Carrying a lower bound's operators from one geometry to the next: 6 electrons in 6 orbitals of diazomethane with its C–H4 and C–H5 bonds stretched to 2.40 Å

Diazomethane (CH₂N₂, SMILES C=[N+]=[N-], with its heavy atoms numbered from the left), with its C–H4 and C–H5 bonds stretched from 1.07 to 2.40 Å. It lies in the yz plane. Bond lengths in Å: C–N2 1.25; N2–N3 1.13. We keep 6 electrons in 6 localized RHF/cc-pVDZ orbitals, and freeze the other 16. Filled in the mean field: 1 = sp(C), 2 = πx(C–N2), 3 = σ(H4–C–H5). Empty: 4 = σ*(H4–C–H5), 5 = py(C), 6 = πx*(C–N2–N3).

Let a_p and b_p remove an up and a down electron from orbital p, and E_pq = a_p†a_q + b_p†b_q. Then H = Σ h_pq E_pq + ½ Σ (pq|rs) (E_pq E_rs − δ_qr E_ps) is defined by these rounded integrals, with h_pq = h_qp and (pq|rs) = (qp|rs) = (rs|pq). Any others are set to zero. That can drop small repulsion integrals, apart from their mean field, which we add to h. With that and the rounding, this H is only a model of the active space. Energies are in millihartree.
h11 = −2360, h22 = −2241, h33 = −1621, h44 = −1583, h55 = −2027, h66 = −1672, h14 = 312, h26 = −202, h35 = 306
(11|11) = 524, (11|22) = 390, (11|33) = 290, (11|44) = 306, (11|55) = 464, (11|66) = 354, (22|22) = 517, (22|33) = 232, (22|44) = 229, (22|55) = 421, (22|66) = 477, (33|33) = 308, (33|44) = 332, (33|55) = 293, (33|66) = 216, (44|44) = 375, (44|55) = 302, (44|66) = 212, (55|55) = 501, (55|66) = 381, (66|66) = 502
(12|12) = 37, (13|13) = 52, (14|14) = 70, (15|15) = 67, (16|16) = 37, (23|23) = 3, (24|24) = 6, (25|25) = 14, (26|26) = 130, (34|34) = 157, (35|35) = 67, (36|36) = 2, (45|45) = 66, (46|46) = 7, (56|56) = 12
(11|14) = −116, (11|26) = 100, (11|35) = −89, (22|14) = −86, (22|26) = −18, (22|35) = −91, (33|14) = 15, (33|26) = 29, (33|35) = 19, (44|14) = 20, (44|26) = 36, (44|35) = 37, (55|14) = −90, (55|26) = 66, (55|35) = −95, (66|14) = −77, (66|26) = −55, (66|35) = −79
(12|16) = 36, (12|24) = −14, (12|46) = −15, (13|15) = −28, (13|34) = 68, (13|45) = 53, (14|26) = −34, (14|35) = 59, (15|34) = 18, (15|45) = −19, (16|24) = −14, (16|46) = −16, (23|25) = −6, (23|36) = 2, (23|56) = −5, (24|46) = 6, (25|36) = −5, (25|56) = 10, (26|35) = −22, (34|45) = 89, (36|56) = −4

E₀ is the lowest energy of this finite-basis H for 6 electrons with total spin 0. ⟨H⟩ is linear in the moments γ_pq = ⟨E_pq⟩ and Γ(pq|rs) = ⟨E_pq E_rs⟩ − δ_qr γ_ps, the spin-free one- and two-electron reduced density matrices (RDMs). As H is real, we can take the state to be real, with γ_pq = γ_qp and Γ(pq|rs) = Γ(rs|pq) = Γ(qp|sr). Minimizing ⟨H⟩ over all values of the moments that meet a chosen set of necessary conditions is a semidefinite program, and gives a lower bound (the variational 2-RDM method, or bootstrap).

Our operators are the excitations E_pq, the triplet excitations M_pq = √6 b_p†a_q, the singlet pairs S_pq = b_q a_p + b_p a_q, the triplet pairs T_pq = √6 a_q a_p, the hole pairs S† and T†, and c_p = √2 a_p and c†. The square roots only clear fractions. Averaging a state over all directions of its spin leaves γ and Γ unchanged, so we always do so, for trial states too. Then γ and Γ determine the averages of our operators' products. Normal ordering gives
⟨E_pq†E_rs⟩ = δ_pr γ_qs + Γ(qp|rs)
⟨M_pq†M_rs⟩ = 3δ_pr γ_qs − Γ(qp|rs) − 2Γ(qs|rp)
⟨S_pq†S_rs⟩ = Γ(pr|qs) + Γ(ps|qr)
For holes, add 2δ_pq w_rs + 2δ_rs w_pq − δ_ps w_rq − δ_rq w_ps to each Γ(pq|rs), where w = δ − γ.

The N-representability conditions that we impose are:
- Sum rules, two for the number of electrons and one for the total spin: Σ γ_pp = 6, Σ_r Γ(pq|rr) = 5γ_pq and Σ_r Γ(pr|rq) = −γ_pq.
- Box bounds: 0 ≤ γ_pp ≤ 2, 0 ≤ Γ(pp|qq) ≤ 4, and any other γ is within ±1 and Γ within ±2.
- ⟨A†A⟩ ≥ 0 for each single operator A above.
- The square O†O has ⟨O†O⟩ ≥ 0 for every real combination O of the operators in a chosen basis, so that their moment matrix ⟨A†B⟩ is positive semidefinite. It has a block for each type of operator, and the constant 1 counts as type E. Complete blocks give the P (S, T), Q (S†, T†) and G (E, M) conditions.

This H is small enough to diagonalize, so we do that first. To make a trial state, we take the main kets of the exact lowest state, and optimize and round their amplitudes. This trial state, which we don't normalize, gives an upper bound. In its kets, pq creates the singlet pair a_p†b_q† + a_q†b_p†, and pp creates a_p†b_p†.
ψ = 100|11 22 33⟩ − 70|11 22 44⟩ − 15|14 22 35⟩ − 14|11 33 66⟩ − 12|22 33 55⟩ + 10|11 44 66⟩ + 9|11 22 35⟩ + 8|22 44 55⟩ − 6|14 22 33⟩ − 6|15 22 34⟩ − 2|12 33 46⟩ + 2|14 35 66⟩ − 2|22 33 66⟩ + 2|22 44 66⟩ + 2|33 55 66⟩ − |11 23 56⟩ + |11 26 44⟩ − |11 35 66⟩ + |15 34 66⟩ − |44 55 66⟩
Its energy is U ≈ −7797.540, and its correlation energy, counted from its first ket, is 167. The orbitals hold 1.93, 1.96, 1.33, 0.67, 0.08 and 0.04 electrons, each rounded separately. By the gap we mean U minus the lower bound, and by a gain or loss a rise or fall of the lower bound. We also solve with complete blocks beforehand, and use that bound and E₀ to judge our progress and decide when to stop.

We start from 93 operators, and add 3 by a quick search that, after each solve, takes the candidate with the highest estimated gain per operator. That gives this basis:
Complete blocks: c, c†
Block E: all but E13, E15, E23, E25, E31, E32, E34, E36, E43, E45, E51, E52, E54, E56, E63 and E65
Block M: all but M13, M15, M23, M25, M31, M32, M34, M36, M43, M45, M51, M52, M54, M56, M63 and M65
Block S: all but S15, S23, S25, S36 and S56
Block S†: all but S13†, S15†, S23†, S25†, S34†, S36†, S45† and S56†
Block T: T12, T14, T16, T24, T26, T35, T46
Block T†: T12†, T14†, T16†, T24†, T26†, T35†, T46†
The bound is then −7862.8.

At each step we look for single operators or small groups that would rule out the current minimizer, and shortlist them, mainly by cheap estimates that use ψ. We try each candidate by solving again, and keep the one that raises the bound most per operator. Those that we show or work through are picked afterwards: the winner, and a sample that favours large gains and violations. Choices are made before rounding, and ties or very near ties are broken arbitrarily. Gains, losses and computed bounds follow from the rounded gaps, so a very small gain or loss shows as zero. Moments, matrix entries, weights and other diagnostics are each rounded from unrounded values, so they can disagree in the last digits, or show as zero when small. Numbers are computed in floating point unless they are called proved. Proved bounds are rounded outwards, and the windows between them come from the printed numbers, as do percentages. By the minimizer we mean the optimal moments, taken near their analytic centre if they aren't unique.

The dual solution is a certificate: it writes ⟨H⟩ as the bound plus nonnegative terms, such as weighted squares. A term's slack is its value in ψ, so the slacks add up to the gap and show where the bound, or ψ, falls short. In a tight certificate, an operator's square can therefore have a large weight only if the operator nearly annihilates ψ. A certificate's split into squares isn't unique, so squares that we quote in different places can come from different splits.

Step 1. The gap is 65.3. We try 12 candidates.
Slack in each block or other part of the certificate, leaving out any that rounds to zero: single operators 1, E 14, M 18, S 20, S† 5, T 3, T† 4.
Terms with most slack, taking at most one from each block: the square of M35 − 0.69 M33 + 0.53 M11 − 0.48 M44 + … with weight 15 has 13; the square of E26 − 0.92 E35 − 0.76 E14 + 1.23 + … with weight 35 has 10; the square of S35 + 0.41 S44 − 0.22 S55 − 0.16 S11 + … with weight 67 has 8.
The off-diagonal moments that lower the minimizer's energy most, relative to ψ, are Γ(34|45) = −0.28 (0.00 in ψ; coefficient 178 in ⟨H⟩, counting every term with this moment), Γ(14|35) = −0.72 (−0.32 in ψ; coefficient 118 in ⟨H⟩), Γ(13|34) = −0.20 (0.10 in ψ; coefficient 136 in ⟨H⟩) and Γ(13|54) = −0.34 (0.01 in ψ; coefficient 106 in ⟨H⟩).
As a check, we then solve for each operator not yet in block S, with these gains: S15 → 16.0; S23 → 0.0; S25 → 0.0; S36 → 0.0; S56 → 0.0.
The best of these is also the best of our candidates. We keep S15, which takes a singlet pair from sp(C) and py(C). To see why S15 and S13 go together, note that S15|11 22 35⟩ = S13|11 22 33⟩. These kets have amplitudes 9 and 100 in ψ, so they cancel in S15 − 0.09 S13. Its square averages to 0.0015 in ψ, against 0.011 for S15 alone. The new certificate has S15 in the square of S15 + 0.39 S34 − 0.25 S45 − 0.14 S13, with weight 84, and its cross terms with S15 supply 65 of the coefficient 106 of Γ(13|54) in ⟨H⟩.

If a square averages to −v at the minimizer, forcing it up to zero should raise the bound by about kv²/2, where k is its stiffness. A new operator often gains more than that, since it allows other squares too. One extra solve gives the stiffness of every square: 1/k = gᵀ(∇²Φ)⁻¹g, where g is the gradient of that average with respect to the independent moments, and Φ = −μ Σ log det is the interior-point solver's barrier, summed over the blocks and scalar inequalities, at the central path's point with μ = gap/200. These estimates can be a poor guide, so we leave them out at steps where box bounds account for much of the gap.

Step 2. The gap is 49.3. We try 12 candidates, and show 9.
add | lowest eigenvector of the enlarged matrix | eigenvalue −v | eigenvector's square in ψ | k | kv²/2 | gain
E13, E15, E31, E45 | 0.7 E45 − 0.5 E15 + 0.5 E13 + 0.4 E31 | −0.28 | 0.040 | 330 | 13 | 17.5
E13, E15, E45 | 0.7 E45 + 0.6 E13 − 0.5 E15 | −0.15 | 0.069 | 190 | 2.1 | 3.0
E15, E34, E43 | 0.7 E15 − 0.5 E34 − 0.5 E43 | −0.27 | 0.030 | 160 | 5.8 | 6.3
E15, E34, E43, E51 | 0.7 E15 − 0.5 E34 − 0.5 E43 + 0.3 E51 | −0.43 | 0.077 | 90 | 8.3 | 9.8
E15, E34, E45 | 0.7 E45 − 0.6 E15 + 0.4 E34 | −0.16 | 0.11 | 270 | 3.5 | 4.1
S13†, S34†, S45† | 0.8 S34† + 0.6 S13† + 0.2 S45† | −0.10 | 0.002 | 580 | 2.9 | 3.6
T13, T15, T34, T45 | 0.6 T15 + 0.6 T45 + 0.5 T34 + 0.1 T13 | −0.19 | 0.15 | 94 | 1.7 | 2.7
T15, T34, T45 | 0.7 T15 + 0.5 T34 + 0.5 T45 | −0.16 | 0.080 | 99 | 1.3 | 2.1
T13†, T15†, T34† | 0.6 T34† + 0.6 T13† + 0.6 T15† | −0.26 | 0.073 | 95 | 3.2 | 5.2
We keep E13, E15, E31 and E45. Note that E45|14 22 35⟩ = −E31|11 22 44⟩ and E45|15 22 34⟩ = −E31|11 22 44⟩. In ψ, |14 22 35⟩, |15 22 34⟩ and |11 22 44⟩ have amplitudes −15, −6 and −70, so they cancel in E45 + 0.3 E31. Its square averages to 0.015 in ψ, against 0.083 for E45 alone. The new certificate has E31 in the square of E15 − 0.94 E45 − 0.66 E13 − 0.49 E31, with weight 47, and its cross terms with E31 supply −46 of the coefficient −56 of Γ(13|15) in ⟨H⟩.

Step 3. The gap is 31.8. We try 12 candidates, and show 9.
Terms with most slack: the square of S55 + 0.99 S44 + 0.79 S35 + 0.73 S66 + … with weight 22 has 5; the square of E26 − 0.87 E14 − 0.8 E35 + 0.52 E55 + … with weight 49 has 4.1; the square of T14† + 0.34 T35† − 0.1 T26† with weight 19 has 3.1.
(a) The minimizer has Γ(15|43) = 0.30 (−0.03 in ψ; coefficient 36 in ⟨H⟩). For A = E15, B = E34 and C = E13,
⟨A†A⟩ = γ55 + Γ(15|51) = 0.08
⟨A†B⟩ = Γ(15|43) = 0.30, ⟨B†B⟩ = γ44 + Γ(34|43) = 0.58
⟨A†C⟩ = γ35 + Γ(13|51) = 0.06, ⟨B†C⟩ = Γ(13|43) = −0.11, ⟨C†C⟩ = γ33 + Γ(13|31) = 0.22
So O = A − 0.5B − 0.4C has ⟨O†O⟩ = −0.13, against 0.20 in ψ.
Adding E34 would give the enlarged matrix the lowest eigenvalue −0.17, whose eigenvector's square has stiffness 240, which suggests a gain of 3.5. It gains 5.8.
(b) The minimizer has Γ(13|34) = −0.05 (0.10 in ψ; coefficient 136 in ⟨H⟩) and Γ(11|33) = 2.27 (2.57 in ψ). For A = S34†, B = S13† and C = S45†,
⟨A†A⟩ = 2 − γ33 − γ44 + Γ(33|44) + Γ(34|43) = 0.02
⟨A†B⟩ = −γ14 + Γ(13|34) + Γ(14|33) = −0.12, ⟨B†B⟩ = 2 − γ11 − γ33 + Γ(11|33) + Γ(13|31) = 0.09
⟨A†C⟩ = −γ35 + Γ(34|45) + Γ(35|44) = −0.18, ⟨B†C⟩ = Γ(14|35) + Γ(15|34) = −0.21, ⟨C†C⟩ = 2 − γ44 − γ55 + Γ(44|55) + Γ(45|54) = 1.26
So O = A + 0.8B + 0.3C has ⟨O†O⟩ = −0.21, against 0.004 in ψ.
Adding S13†, S34† and S45† would give eigenvalue −0.12 and stiffness 620, so we expect 4.5. They gain 5.3, though none of them helps alone.
Gains from other candidates: E34 and E43 → 12.5; E34, E43 and E51 → 13.4; E34, E43 and E54 → 18.6; E43 → 0.9; E51 → 5.2; E54 → 4.5; T13, T34 and T45 → 0.3.
We keep E34 and E43. Note that E34|11 22 44⟩ = E43|11 22 33⟩. These kets have amplitudes −70 and 100 in ψ, so they cancel in E34 + 0.7 E43. Its square averages to 0.010 in ψ, against 0.62 for E34 alone. The new certificate has E43 in the square of E34 + 0.9 E45 + 0.6 E43 + 0.56 E13 + …, with weight 60, and its cross terms with E43 supply 72 of the coefficient 157 of Γ(34|34) in ⟨H⟩.

With 7 operators added, the gap is 19.26. We stop here, and accept this gap against the 10.15 that complete blocks would leave. We try removing each operator in turn, and drop 44 that add little. We keep these, with a gap of 19.69:
Block E: all but E12, E16, E22, E23, E24, E25, E32, E36, E42, E51, E52, E54, E56, E61, E63, E64 and E65
Block M: M11, M14, M26, M33, M35, M41, M44, M53, M55, M62, M66
Block S: all but S12, S16, S23, S24, S25, S36, S46 and S56
Block S†: all but S13†, S15†, S23†, S25†, S34†, S36†, S45† and S56†
Block T†: T14†, T35†

The sum-of-squares certificate for the conditions that we chose, rounded to rational numbers and verified in exact arithmetic, proves E₀ ≥ −7817.24. These are some of its main squares:
weight | operator | slack
149 | E44 + 0.96 E33 + 0.62 E11 − 3.23 + … | 1.3
131 | E26 + 0.33 E11 + 0.29 E55 − 0.57 + … | 1.7
58 | E34 + 0.93 E45 + 0.59 E43 + 0.57 E13 + … | 2.7
38 | S35 + 0.57 S44 + 0.35 S14 + 0.3 S33 + … | 0.2
The sum E33 + E44 counts the electrons in σ(H4–C–H5) and σ*(H4–C–H5) together, and that number fluctuates much less than its parts: its variance is 0.016 in ψ, against 0.84 for E44 alone.

With the trial state, we have proved −7817.24 ≤ E₀ ≤ −7797.53, a window of 19.71, or 12% of ψ's correlation energy. Our earlier diagonalization gave E₀ ≈ −7798.96, so the lower bound is off by 18.28 and the upper by 1.43.

The next geometry: 6 electrons in 6 orbitals of diazomethane with its C–H4 and C–H5 bonds stretched to 2.00 Å. The orbitals are now 1 = σ(H4–C–H5), 2 = π(C–N2), 3 = σ′(H4–C–H5), 4 = σ*(C–H4), 5 = σ*(C–H5), 6 = π*(C–N2–N3). We number each geometry's orbitals to match the last as well as we can, by their names, integrals and mean-field density, and carry each operator over by those numbers. H now has these integrals:
h11 = −2422, h22 = −2304, h33 = −1903, h44 = −1910, h55 = −1910, h66 = −1700, h14 = −257, h15 = −257, h26 = −227, h34 = −245, h35 = 245, h45 = 108
(11|11) = 486, (11|22) = 378, (11|33) = 352, (11|44) = 408, (11|55) = 408, (11|66) = 332, (22|22) = 512, (22|33) = 286, (22|44) = 342, (22|55) = 342, (22|66) = 469, (33|33) = 338, (33|44) = 355, (33|55) = 355, (33|66) = 258, (44|44) = 502, (44|55) = 304, (44|66) = 304, (55|55) = 502, (55|66) = 304, (66|66) = 503
(12|12) = 34, (13|13) = 85, (14|14) = 76, (15|15) = 76, (16|16) = 30, (23|23) = 6, (24|24) = 12, (25|25) = 12, (26|26) = 126, (34|34) = 103, (35|35) = 103, (36|36) = 4, (45|45) = 32, (46|46) = 11, (56|56) = 11
(11|14) = 78, (11|15) = 78, (11|26) = 94, (11|34) = 56, (11|35) = −56, (11|45) = −29, (22|14) = 68, (22|15) = 68, (22|26) = −7, (22|34) = 74, (22|35) = −74, (22|45) = −59, (33|14) = 4, (33|15) = 4, (33|26) = 41, (33|34) = 3, (33|35) = −3, (33|45) = −2, (44|13) = 84, (44|14) = 33, (44|15) = 29, (44|26) = 61, (44|34) = −37, (44|35) = −86, (44|45) = −19, (55|13) = −84, (55|14) = 29, (55|15) = 33, (55|26) = 61, (55|34) = 86, (55|35) = 37, (55|45) = −19, (66|14) = 58, (66|15) = 58, (66|26) = −58, (66|34) = 62, (66|35) = −62, (66|45) = −50
(12|16) = 31, (12|24) = 13, (12|25) = 13, (12|46) = 13, (12|56) = 13, (13|14) = 12, (13|15) = −12, (13|34) = −48, (13|35) = −48, (14|15) = 22, (14|26) = 28, (14|34) = 60, (14|35) = −21, (14|45) = −25, (15|26) = 28, (15|34) = 21, (15|35) = −60, (15|45) = −25, (16|24) = 12, (16|25) = 12, (16|46) = 13, (16|56) = 13, (23|24) = 5, (23|25) = −5, (23|36) = 4, (23|46) = 4, (23|56) = −4, (24|36) = 4, (24|46) = 10, (25|36) = −4, (25|56) = 10, (26|34) = 18, (26|35) = −18, (26|45) = −6, (34|35) = 9, (34|45) = −36, (35|45) = 36, (36|46) = 4, (36|56) = −4

As before, we first diagonalize H, solve with complete blocks, and make a trial state:
ψ = 100|11 22 33⟩ − 20|11 22 44⟩ − 20|11 22 55⟩ − 13|11 33 66⟩ + 12|13 22 44⟩ − 12|13 22 55⟩ − 11|11 22 45⟩ − 9|22 33 44⟩ − 9|22 33 55⟩ + 6|22 44 55⟩ + 3|11 44 66⟩ + 3|11 55 66⟩ + 2|12 33 46⟩ + 2|12 33 56⟩ − 2|13 44 66⟩ + 2|13 55 66⟩ − 2|14 22 33⟩ + 2|14 22 35⟩ + 2|14 22 55⟩ − 2|15 22 33⟩ − 2|15 22 34⟩ + 2|15 22 44⟩ − 2|22 33 66⟩ + |11 23 46⟩ − |11 23 56⟩ + |11 45 66⟩ − |22 33 45⟩ − |22 34 55⟩ + |33 44 66⟩ + |33 55 66⟩
Its energy is U ≈ −8221.108, and its correlation energy, counted from its first ket, is 113. The orbitals hold 1.91, 1.96, 1.76, 0.16, 0.16 and 0.04 electrons, each rounded separately.

With the same 59 operators, the bound is −8446.2 and the gap is 225.1. This is what removing some of them would lose, for the last H and for this one:
operator | loss before | loss now
E15 | 0.56 | 411
E45 | 12.5 | 273
E46 | 3.97 | 4.0
M26 | 22.7 | 32.8
M35 | 24.6 | 19.3
M44 | 4.50 | 12.8
S11 | 7.36 | 10.5
S11† | 57.9 | 47.0
S22† | 55.7 | 45.0

Step 1. The gap is 225.1. We try 30 candidates, and show 8.
Terms with most slack: 26(2 + Γ(12|65)) has 52; 24(2 + Γ(16|25)) has 47; the square of E33 + 0.97 E55 + 0.84 E11 − 3.98 + … with weight 88 has 25.
(a) The minimizer has Γ(12|65) = −2 (−0.02 in ψ; coefficient 26 in ⟨H⟩), γ55 = 0.47, γ66 = 0.05, Γ(11|55) = 0.63, Γ(15|51) = −0.24, Γ(15|62) = 0.06, Γ(22|66) = 0.00 and Γ(26|62) = 0.00. For O = M15 − M26,
⟨O†O⟩ = [3γ55 − 2Γ(11|55) − Γ(15|51)] + [3γ66 − 2Γ(22|66) − Γ(26|62)] + 2[2Γ(12|65) + Γ(15|62)] = 0.39 + 0.15 − 7.88 = −7.34, against 0.19 in ψ.
Adding M15 would constrain Γ(12|65) and Γ(16|25), whose box-bound terms have slack 52 + 47 = 99. It gains 96.0.
(b) The minimizer has Γ(23|46) = −2 (−0.02 in ψ; coefficient 8 in ⟨H⟩), γ44 = 0.36, Γ(26|43) = 0.06, Γ(33|44) = 0.20 and Γ(34|43) = −0.02. For O = M26 − 0.9 M34,
⟨O†O⟩ = [3γ66 − 2Γ(22|66) − Γ(26|62)] + 0.81[3γ44 − 2Γ(33|44) − Γ(34|43)] + 1.8[2Γ(23|46) + Γ(26|43)] = 0.15 + 0.57 − 7.09 = −6.37, against 0.36 in ψ.
Adding M34 would constrain Γ(23|46) and Γ(24|36), whose box-bound terms have slack 16 + 16 = 32. It gains 43.6.
(c) The minimizer has γ11 = 1.76, Γ(12|21) = −1.72 and Γ(56|65) = −0.05. For O = E21 + 0.9 E65,
⟨O†O⟩ = [γ11 + Γ(12|21)] + 0.81[γ55 + Γ(56|65)] + 1.8Γ(12|65) = 0.04 + 0.34 − 3.60 = −3.22, against 0.14 in ψ.
Adding E65 would constrain Γ(12|65), whose box-bound term has slack 52. It gains 45.7.
Gains from other candidates: M12 and M56 → 38.0; S16 and S25 → 45.8; S23† → 16.3; S36† → 17.0; S56† → 47.8.
We keep M15, which moves an electron from σ*(C–H5) to σ(H4–C–H5) and flips its spin. Note that M15|13 22 55⟩ = M53|11 22 33⟩. These kets have amplitudes −12 and 100 in ψ, so they cancel in M15 + 0.12 M53. Its square averages to 0.059 in ψ, against 0.14 for M15 alone. The new certificate has M15 in the square of M15 − 0.53 M14 + 0.47 M55 − 0.22 M26 + 0.07 M53 + …, with weight 30, and its cross terms with M15 supply all of the coefficient 26 of Γ(12|65) in ⟨H⟩.

Step 2. The gap is 129.1. We try 30 candidates, and show 7.
Slack by part: box bounds 40, single operators 2, E 39, M 21, S 21, S† 6.
(a) The minimizer has γ45 = 0.38 (0.08 in ψ; coefficient 216 in ⟨H⟩) and Γ(13|45) = −0.09 (0.04 in ψ; coefficient 0 in ⟨H⟩). For A = E54, B = E13 and C = E55,
⟨A†A⟩ = γ44 + Γ(45|54) = 0.21
⟨A†B⟩ = Γ(13|45) = −0.09, ⟨B†B⟩ = γ33 + Γ(13|31) = 0.15
⟨A†C⟩ = γ45 + Γ(45|55) = 0.48, ⟨B†C⟩ = Γ(13|55) = 0.19, ⟨C†C⟩ = γ55 + Γ(55|55) = 0.87
So O = A + 0.7B − 0.6C has ⟨O†O⟩ = −0.26, against 0.16 in ψ.
Adding E54 gains 22.2.
(b) The minimizer has Γ(23|46) = −2 (−0.02 in ψ; coefficient 8 in ⟨H⟩), γ44 = 0.30, γ66 = 0.07, Γ(22|66) = 0.00, Γ(26|43) = 0.01, Γ(26|62) = 0.00, Γ(33|44) = 0.12 and Γ(34|43) = 0.03. For O = M26 − 0.9 M34,
⟨O†O⟩ = [3γ66 − 2Γ(22|66) − Γ(26|62)] + 0.81[3γ44 − 2Γ(33|44) − Γ(34|43)] + 1.8[2Γ(23|46) + Γ(26|43)] = 0.21 + 0.51 − 7.18 = −6.46, against 0.36 in ψ.
Adding M34 gains 42.7.
Gains from other candidates: E32 → 15.5; E36 → 3.6; M43 → 31.7; M54 → 12.9; T24 and T36 → 14.6.
We keep M34, which moves an electron from σ*(C–H4) to σ′(H4–C–H5) and flips its spin.

Step 3. The gap is 86.4. We try 29 candidates, and show 7.
Slack by part: box bounds 4, single operators 2, E 37, M 22, S 15, S† 6.
Terms with most slack: the square of E33 − 0.95 E15 − 0.79 E14 − 2.82 + … with weight 62 has 20; the square of M15 − 0.48 M14 + 0.35 M34 + 0.34 M26 + … with weight 25 has 13; the square of S55 + 0.66 S34 + 0.51 S35 + 0.43 S66 + … with weight 28 has 7.
(a) The minimizer has Γ(15|26) = −0.56 (−0.03 in ψ; coefficient 56 in ⟨H⟩). For A = E26, B = E15, C = E51 and D = E62,
⟨A†A⟩ = γ66 + Γ(26|62) = 0.06
⟨A†B⟩ = Γ(15|62) = 0.08, ⟨B†B⟩ = γ55 + Γ(15|51) = 0.26
⟨A†C⟩ = Γ(15|26) = −0.56, ⟨B†C⟩ = Γ(15|15) = −0.50, ⟨C†C⟩ = γ11 + Γ(15|51) = 1.60
⟨A†D⟩ = Γ(26|26) = −0.26, ⟨B†D⟩ = Γ(15|26) = −0.56, ⟨C†D⟩ = Γ(15|62) = 0.08, ⟨D†D⟩ = γ22 + Γ(26|62) = 1.90
So O = A + 0.6B + 0.5C + 0.3D has ⟨O†O⟩ = −0.37, against 0.40 in ψ.
Adding E51 would give eigenvalue −0.32 and stiffness 330, so we expect 17. It gains 29.0.
(b) The minimizer has Γ(22|45) = 0.55 (0.15 in ψ; coefficient −118 in ⟨H⟩) and Γ(24|52) = 0.06 (−0.08 in ψ; coefficient 0 in ⟨H⟩). For A = S24† and B = S25†,
⟨A†A⟩ = 2 − γ22 − γ44 + Γ(22|44) + Γ(24|42) = 0.02
⟨A†B⟩ = −γ45 + Γ(22|45) + Γ(24|52) = 0.31, ⟨B†B⟩ = 2 − γ22 − γ55 + Γ(22|55) + Γ(25|52) = 0.03
So O = A − B has ⟨O†O⟩ = −0.57, against 0.070 in ψ.
Adding S25† would give eigenvalue −0.29 and stiffness 0.47, so we expect less than 0.1. It gains 0.8. The new minimizer satisfies this square mainly by moving Γ(24|52) from 0.06 to −0.21.
Gains from other candidates: E36 → 0.0; E56 → 4.0; M45 → 7.5; M51 → 16.1; T15† and T26† → 5.7.
We keep E51, which moves an electron from σ(H4–C–H5) to σ*(C–H5).

Step 4. The gap is 57.4. We try 29 candidates.
Terms with most slack: the square of M15 + 0.42 M55 − 0.4 M14 − 0.33 M35 + … with weight 31 has 11; the square of E33 − 0.88 E14 − 0.77 E34 − 2.76 + … with weight 60 has 10; the square of S15 + 0.7 S26 − 0.48 S14 + 0.48 S34 + … with weight 40 has 5.
Off the diagonal, the energy is lowered most by Γ(12|56) = −2 (0.00 in ψ; coefficient 26 in ⟨H⟩), γ15 = 0.04 (−0.03 in ψ; coefficient −514 in ⟨H⟩) and Γ(22|45) = 0.45 (0.15 in ψ; coefficient −118 in ⟨H⟩).
As a check, we then solve for each operator not yet in block E, with these gains: E12 → 0.2; E16 → 0.0; E22 → 0.0; E23 → 0.0; E24 → 0.3; E25 → 0.0; E32 → 0.1; E36 → 0.0; E42 → 0.0; E52 → 0.0; E54 → 15.7; E56 → 4.0; E61 → 0.0; E63 → 0.0; E64 → 0.0; E65 → 0.1.
And for each not yet in block S†: S13† → 0.1; S15† → 7.2; S23† → 0.0; S25† → 0.1; S34† → 4.0; S36† → 0.0; S45† → 1.6; S56† → 3.9.
The best of these is also the best of our candidates. We keep E54, which moves an electron from σ*(C–H4) to σ*(C–H5).

In tables, O combines the new operators, and perhaps some already in the basis, so that its square has a negative average at the minimizer.

Steps 5 to 7, showing only what we keep:
step | gap | add | O | ⟨O†O⟩ | in ψ | gain
5 | 41.7 | M51 | M26 + 0.6 M15 − 0.3 M51 − 0.3 M62 | −0.43 | 0.47 | 9.5
6 | 32.2 | M43 | M26 + 0.5 M34 − 0.3 M43 − 0.2 M62 | −0.32 | 0.26 | 4.1
7 | 28.13 | E56 | E21 + E56 | −4.0 | 0.07 | 3.99

With 7 operators added, the gap is 24.14. We stop here, and accept this gap against the 12.06 that complete blocks would leave. We try removing each operator in turn, and drop S12†, S16†, S24†, S46†, T14† and T35†, which add little. The gap is then 24.76.

The sum-of-squares certificate for the conditions that we chose, rounded to rational numbers and verified in exact arithmetic, proves E₀ ≥ −8245.87. These are some of its main squares:
weight | operator | slack
181 | E44 + 0.76 E33 + 0.75 E11 − 3.05 + … | 1.2
133 | E55 − 0.7 E13 + 0.57 E35 − 2.14 + … | 1.1
93 | M26 − 0.44 M11 − 0.3 M55 − 0.3 M44 + … | 4.5
89 | E14 + 0.66 E34 − 0.28 E35 + 0.26 E11 + … | 2.6
Since M26 puts an electron into the nearly full π(C–N2), it nearly annihilates ψ, and its square averages to only 0.11 there.

With the trial state, we have proved −8245.87 ≤ E₀ ≤ −8221.10, a window of 24.77, or 22% of ψ's correlation energy. Our earlier diagonalization gave E₀ ≈ −8223.76, so the lower bound is off by 22.11 and the upper by 2.66.

Here is a summary, with the gap that each H has if we give it the final basis, or complete blocks:
C–H4 in Å | gap at first | added | dropped | kept | gap then | with the final basis | with complete blocks
2.4 | 65.3 | 7 | 44 | 59 | 19.69 | 13.39 | 10.15
2 | 225.1 | 7 | 6 | 60 | 24.76 | 24.76 | 12.06